Zero-energy scattering off a soft barrier

(a) In three dimensions H = −∇² + V (ħ²/2m = 1), with V = 40/r − 40r for r < 1 and V = 0 beyond. The regular zero-energy solution with ℓ = 1 has the radial part r(1 − a/r³) outside. Enclose a.
(b) The regular zero-energy solution with ℓ = 2 has the radial part r²(1 − a/r⁵) outside. The rest is as in (a).

Bounds are rounded outwards (lower ones down, upper ones up). Gaps and percentages come from the rounded numbers as printed.

(a) Write that part as rf. Then f + Kf = 1, where K takes each rⁿ in Vf to ((n + 5)/3 − rⁿ⁺²)/((n + 2)(n + 5)). K is positive for the product (f, g) = (1/3)∫Vfg r⁴dr, and a = (1, (1 + K)⁻¹1). The Born terms are mₖ = (1, Kᵏ1).

m₀ = (1, 1) = 10/3 − 20/9 = 10/9. As K ≥ 0, a ≤ 10/9 < 1.112.

K1 = 80/9 − 10r + 20r³/9, so m₁ = (1, K1) = 800/27 − 80/3 − 1600/81 + 4400/189 − 800/243 = 5440/1701. Schwinger's a ≥ 2(1, g) − (g, (1 + K)g) with constant g gives a ≥ m₀²/(m₀ + m₁) = (10/9)²/(7330/1701) = 210/733 > 0.286.

m₂ = (K1, K1) = 64000/243 − 12800/27 + 34000/729 + 704000/1701 − 6500/27 − 128000/2187 + 16000/243 − 4000/729 = 166900/15309. The same step on m₀ − a = (1, K(1 + K)⁻¹1) gives a ≤ m₀ − m₁²/(m₁ + m₂) = 10/9 − (5440/1701)²/(215860/15309) < 0.386.

So 0.286 ≤ a ≤ 0.386, a gap of 29% of a itself. Numerically (uncertified) a ≈ 0.3411. On the same scale the lower bound misses it by 16%, and the upper bounds 1.112 and 0.386 by 226% and 13%. The partial sums of the Born series Σ(−1)ᵏmₖ are 1.11, −2.09 and 8.82, and it diverges, since its terms have begun to grow.

(b) Write that part as r²f. Then f + Kf = 1, where K takes each rⁿ in Vf to ((n + 7)/5 − rⁿ⁺²)/((n + 2)(n + 7)). K is positive for the product (f, g) = (1/5)∫Vfg r⁶dr, and a = (1, (1 + K)⁻¹1).

m₀ = (1, 1) = 4/3 − 1 = 1/3. As K ≥ 0, a ≤ 1/3 < 0.3334.

K1 = 16/3 − 20r/3 + 5r³/3, so m₁ = (1, K1) = 64/9 − 160/21 − 16/3 + 200/27 − 40/33 = 736/2079. Schwinger's a ≥ 2(1, g) − (g, (1 + K)g) with constant g gives a ≥ m₀²/(m₀ + m₁) = (1/3)²/(1429/2079) = 231/1429 > 0.1616.

m₂ = (K1, K1) = 1024/27 − 5120/63 + 16 + 6400/81 − 160/3 − 1280/99 + 50/3 − 100/63 = 3026/6237. The same step on m₀ − a = (1, K(1 + K)⁻¹1) gives a ≤ m₀ − m₁²/(m₁ + m₂) = 1/3 − (736/2079)²/(5234/6237) < 0.1840.

So 0.1616 ≤ a ≤ 0.1840, a gap of 13% of a itself. Numerically (uncertified) a ≈ 0.17718. On the same scale the lower bound misses it by 8.8%, and the upper bounds 0.3334 and 0.1840 by 88% and 3.8%. The partial sums of the Born series Σ(−1)ᵏmₖ are 0.333, −0.0207 and 0.464, and it diverges, since its terms have begun to grow.